A wire with six sharp bends

A hard-walled strip of width 1 has mitred corners. Its centre line comes from infinity, turns 120° left at A, runs 3.5, turns 45° right at B, runs 3, turns 90° left at C, runs 2, turns 60° right at D, runs 1, turns 30° left at E, runs 0.5, turns 30° left at F, and goes on for ever. Bound the eigenvalues λₙ of −∇² below the continuum's edge π².

Bounds are rounded outwards (lower ones down, upper ones up). Gaps and binding energies come from the printed numbers.

A 60° sector of radius 2 fits into the outer corner at A, out to the inner corner. The first zero of J₃ is below 6.381, so λ₁ ≤ (6.381/2)² ≤ 10.18, too high to show binding.

Let the two leads start 1/4 beyond the first and last inner corners. Cut each lead off. A hard wall at the cut raises the levels. A Robin wall with the coefficient κ = √(t − ε), where t is that lead's threshold, can only lower any level that lies below the energy ε. With ε at the edge, finite elements (Lehmann–Goerisch from below, Ritz from above) bracket the count:

lead kept, in widths | Robin levels ≥ | hard levels ≤ | count | time
0 | 7.491, 9.092, 9.719, 10.10 | 8.551, 9.123, 10.05 | 2 to 3 | 0.5 s
1/2 | 7.799, 9.102, 9.747, 10.09 | 8.051, 9.116, 9.989 | 2 to 3 | 0.5 s
3/2 | 7.905, 9.108, 9.775, 10.07 | 7.927, 9.112, 9.902 | 2 to 3 | 0.6 s

Putting ε at each level gives the lower bounds below, and trial tails that decay at the rate κ give the upper ones. Binding is the edge minus the upper bound.

n | κ | lower | upper | binding/edge | gap/binding
1 | 1.396 | 7.9102 | 7.9179 | 19.8% | 0.39%
2 | 0.8714 | 9.10929 | 9.10983 | 7.70% | 0.071%
3 | 0.2397 | 9.812013 | 9.812059 | 0.58% | 0.080%

So exactly three levels lie below the edge, and the hard walls miss one. By the same method, a lone bend has its lowest level in [9.8597, 9.8599] at 30°, [9.8208, 9.8210] at 45°, [9.7195, 9.7199] at 60°, [9.1690, 9.1702] at 90° and [7.9131, 7.9186] at 120°. So by the upper bounds λ₁ binds 1.00 times as strongly as the sharpest bend alone. The table gives the trial probabilities (uncertified).

n | AB | BC | CD | DE | EF | both ends
1 | 50.0% | <0.1% | <0.1% | <0.1% | <0.1% | 50.0%
2 | 0.5% | 43.1% | 49.0% | 5.5% | 1.0% | 0.9%
3 | 3.5% | 12.5% | 8.0% | 19.0% | 10.6% | 46.4%